10 to 1000 bosons with a Gaussian well with a core in one dimension

N identical bosons move in the one-dimensional continuum at zero total momentum, with H = Σpᵢ²/2m + Σv(rᵢⱼ) and
v(r) = 45 exp(−(r/0.5)²) − 30 exp(−r²).
Units are ħ = m = 1. Bound ε, the ground-state energy divided by the number of pairs N(N − 1)/2, for N = 10, 25, 40 and 1000.

Bounds are rounded outwards (lower ones down, upper ones up), as are the terms that add up to them. Percentages come from the printed numbers.

H is the sum over pairs of h = ap² + v with a = 2/N, so ε is at least h's lowest level (Hall–Post). Averaging over triples or quadruples instead needs the ground state of three or four bosons with ħ²/m = 3a/2 or 2a, which Temple's inequality can enclose. A real state also has a structure factor S(q) = 1 + (N − 1)⟨exp(iq·r)⟩ ≥ 0, which the pair problem ignores. Any φ with a positive Fourier transform makes use of it: Σφ(rᵢⱼ) ≥ −Nφ(0)/2, so ε is at least the lowest level of h − φ, less φ(0)/(N − 1). For φ = Σc exp(−(r/b)²) the condition is Σcb exp(−b²q²/4) > 0, which is checked for all q. Where S is negative, φ is fitted with up to two, four and six Gaussians, and a fit is shown only if it closes a further 1% of the gap. From above, a Gaussian in which r has variance s gives ε ≤ a/4s + 45/√(1 + 8s) − 30/√(1 + 2s), and a Hartree state puts every particle in one even orbital of freer shape.

N = 10. At a = 0.2, ε ≥ −9.23. Three bosons could give at most −20.37/3, but no gain was certified. Four bosons could give at most −32.90/6, but no gain was certified. The lowest level of h has S(3.59) ≈ −6.07, which no real state can have. With φ = 59.4 exp(−(r/0.56)²) − 42.6 exp(−(r/0.78)²), ε ≥ −4.26 − 16.8/9 ≥ −6.13 (0.2 s). With φ = 92.7 exp(−(r/0.66)²) − 117.1 exp(−(r/0.95)²) + 42.5 exp(−(r/1.3)²) − 2.6 exp(−(r/1.9)²), ε ≥ −3.10 − 15.5/9 ≥ −4.83 (0.7 s). At s = 1.69, ε ≤ 0.03 − 2.52 = −2.49, and the Hartree state gives −2.55.

N = 25. At a = 0.08, ε ≥ −10.32. Three bosons could give at most −23.09/3, but no gain was certified. Four bosons could give at most −37.27/6, but no gain was certified. The lowest level of h has S(3.74) ≈ −19.6, which no real state can have. With φ = 64 exp(−(r/0.53)²) − 45.2 exp(−(r/0.75)²), ε ≥ −4.03 − 18.8/24 ≥ −4.82 (0.3 s). With φ = 34.4 exp(−(r/0.49)²) + 31.1 exp(−(r/0.7)²) − 65.9 exp(−(r/0.97)²) + 18.3 exp(−(r/1.4)²), ε ≥ −3.05 − 17.9/24 ≥ −3.80 (0.7 s). At s = 1.66, ε ≤ 0.02 − 2.52 = −2.50, and the Hartree state gives −2.58.

N = 40. At a = 0.05, ε ≥ −10.74. Three bosons could give at most −24.13/3, but no gain was certified. Four bosons could give at most −39.05/6, but no gain was certified. The lowest level of h has S(3.84) ≈ −33.6, which no real state can have. With φ = 67.2 exp(−(r/0.52)²) − 47.8 exp(−(r/0.73)²), ε ≥ −4.03 − 19.4/39 ≥ −4.53 (0.3 s). With φ = 27.3 exp(−(r/0.47)²) + 42.6 exp(−(r/0.68)²) − 69.2 exp(−(r/0.95)²) + 17.4 exp(−(r/1.4)²), ε ≥ −3.14 − 18.1/39 ≥ −3.61 (0.9 s). With six Gaussians, ε ≥ −2.96 − 17.9/39 ≥ −3.42 (1.3 s). At s = 1.66, ε ≤ 0.01 − 2.52 = −2.51, and the Hartree state gives −2.58.

N = 1000. At a = 0.002, ε ≥ −12.05. The lowest level of h has S(4.00) ≈ −974, which no real state can have. With φ = 70.1 exp(−(r/0.5)²) − 50 exp(−(r/0.7)²), ε ≥ −4.87 − 20.1/999 ≥ −4.90 (1.6 s). With φ = 21.6 exp(−(r/0.46)²) + 52.5 exp(−(r/0.65)²) − 73.3 exp(−(r/0.91)²) + 17.5 exp(−(r/1.3)²), ε ≥ −3.37 − 18.3/999 ≥ −3.39 (2.7 s). With six Gaussians, ε ≥ −3.13 − 18.2/999 ≥ −3.15 (3.8 s). At s = 1.65, ε ≤ 0.01 − 2.52 = −2.51, and the Hartree state gives −2.59.

Summary. The Hall–Post gap runs up to the Hartree bound, so it includes that state's own error. It is relative to the Hartree state's binding energy, and the next column gives the share of it that this step closes.
N | Hall–Post gap | φ | energy per particle
10 | 262% | 66% | [−21.74, −11.47]
25 | 300% | 84% | [−45.60, −30.96]
40 | 316% | 90% | [−66.69, −50.31]
1000 | 365% | 94% | [−1574, −1293]